The mixture A₅B₅C₂ in a three-dimensional trap, with Gaussian forces

Five bosons A of mass 1, five bosons B of mass 1 and two bosons C of mass 1 move in ℝ³, each with p²/2m + ½mx² (ħ = ω = 1). A pair at distance r has V = −0.2 exp(−r²/2.25) for AA, V = −0.6 exp(−r²/2.25) for AB, V = 0.8 exp(−r²/2.25) for AC, V = 0.4 exp(−r²/2.25) for BB, V = 0.4 exp(−r²/2.25) for BC and V = −0.2 exp(−r²/2.25) for CC. E is the ground-state energy.

Bounds, including those on the pairs' levels, are rounded outwards (lower ones down, upper ones up). The gap and percentages come from the printed numbers.

The total mass is 5 + 5 + 2 = 12. Post's identity makes H − 3/2 a sum of pair terms ½wp² + ½kr² + V, with k = mm′/12 and w = (m + m′)²/(12mm′). Bazley's projection certifies their levels.
pair | number | k | w | √(wk) | first order | level ≥
AA | 10 | 1/12 | 1/3 | 0.16667 | 0.2500 − 0.0770 | 0.1662
AB | 25 | 1/12 | 1/3 | 0.16667 | 0.2500 − 0.2311 | −0.0368
AC | 10 | 1/12 | 1/3 | 0.16667 | 0.2500 + 0.3082 | 0.4574
BB | 10 | 1/12 | 1/3 | 0.16667 | 0.2500 + 0.1541 | 0.3767
BC | 10 | 1/12 | 1/3 | 0.16667 | 0.2500 + 0.1541 | 0.3767
CC | 1 | 1/12 | 1/3 | 0.16667 | 0.2500 − 0.0770 | 0.1662
So E ≥ 1.5 + 10 × 0.1662 − 25 × 0.0368 + 10 × 0.4574 + 10 × 0.3767 + 10 × 0.3767 + 0.1662 = 14.5162.

The internal kinetic energy of A₅, B₅ and C₂ can be reshared, since any normalized mix of pᵢ − P/N, pⱼ − P′/N′ and two species' relative momentum is conjugate to r, with P and P′ their total momenta. A share s from N bosons of total mass M gives like pairs w = 4s/M, and n unlike pairs √w = Σ√(s(N − 1)²/Mn) + √((M + M′)²/12MM′n). A gives 0.357 (was 5/12) to AA, 0.607 (was 5/12) to AB and 0.036 (was 1/6) to AC; B gives 0.853 (was 5/12) to AB, 0.094 (was 5/12) to BB and 0.053 (was 1/6) to BC; C gives 0.298 (was 5/12) to AC, 0.315 (was 5/12) to BC and 0.387 (was 1/6) to CC (0.83 s to optimize).
pair | w, rounded down | √(wk) | first order | level ≥
AA | 0.357 × 4/5 ≥ 0.28560 | 0.15427 | 0.2314 − 0.0813 | 0.1428
AB | [√(0.607 × 16/125) + √(0.853 × 16/125) + √(1/75)]² ≥ 0.52510 | 0.2092 | 0.3138 − 0.1950 | 0.0737
AC | [√(0.036 × 8/25) + √(0.298 × 1/20) + √(49/1200)]² ≥ 0.18616 | 0.12455 | 0.1868 + 0.3726 | 0.4168
BB | 0.094 × 4/5 ≥ 0.075200 | 0.07916 | 0.1187 + 0.2358 | 0.2938
BC | [√(0.053 × 8/25) + √(0.315 × 1/20) + √(49/1200)]² ≥ 0.20958 | 0.13216 | 0.1982 + 0.1797 | 0.3414
CC | 0.387 × 2 ≥ 0.77400 | 0.2540 | 0.3810 − 0.0554 | 0.3217
Now E ≥ 1.5 + 10 × 0.1428 + 25 × 0.0737 + 10 × 0.4168 + 10 × 0.2938 + 10 × 0.3414 + 0.3217 = 15.6122.

From above take exp(−½Σar²), with a = 0.11 for AA, 0.14 for AB, 0.025 for AC, 0.057 for BB, 0.049 for BC and 0.12 for CC. A pair has ⟨r²⟩ = (3/2)R and ⟨exp(−r²/2.25)⟩ = (1 + R/2.25)^(−3/2), where R is its resistance in a network of conductances a. Modes within A have stiffness 5 × 0.11 + 5 × 0.14 + 2 × 0.025 = 1.3, within B have stiffness 5 × 0.14 + 5 × 0.057 + 2 × 0.049 = 1.083 and within C have stiffness 5 × 0.025 + 5 × 0.049 + 2 × 0.12 = 0.61. Energies are rounded up.
pair | R | (3/4)a(1/m + 1/m′) | (3/4)kR | ⟨V⟩ | all such pairs
AA | 2/1.3 ≈ 1.538 | 0.1650 | 0.0962 | −0.0915 | 1.6970
AB | (4/5)/1.3 + (4/5)/1.083 + 1/3.666 ≈ 1.627 | 0.2100 | 0.1017 | −0.2652 | 1.1625
AC | (4/5)/1.3 + (1/2)/0.61 + 1/0.6798 ≈ 2.906 | 0.0375 | 0.1817 | 0.2307 | 4.4990
BB | 2/1.083 ≈ 1.8467 | 0.0855 | 0.1155 | 0.1629 | 3.6390
BC | (4/5)/1.083 + (1/2)/0.61 + 1/0.7233 ≈ 2.941 | 0.0735 | 0.1839 | 0.1142 | 3.7160
CC | 2/0.61 ≈ 3.279 | 0.1800 | 0.2050 | −0.0519 | 0.3331
With the centre of mass, E ≤ 16.5466.

So 15.6122 ≤ E ≤ 16.5466. The gap 0.9344 is 7.4% of the trial state's Σ|⟨V⟩| = 12.7, and resharing closed 54% of Post's. Gaussians of the unrounded widths overshoot the reshared levels by totals of 0.0113 for AA, 0.1218 for AB, 0.4364 for AC, 0.1514 for BB, 0.1015 for BC and 0.0085 for CC, leaving 0.1035 for the trial state's extra kinetic energy and rounding. Attraction wins, as E is below the free 18.

Changing only AB gives:
V for AB | A's share to AB | Post | reshared | upper
0.6 exp(−r²/2.25) | 0.21 | 25.976 | 26.270 | 27.283
−0.3 exp(−r²/2.25) | 0.506 | 18.423 | 18.960 | 19.719
−1.2 exp(−r²/2.25) | 0.74 | 5.373 | 7.949 | 9.196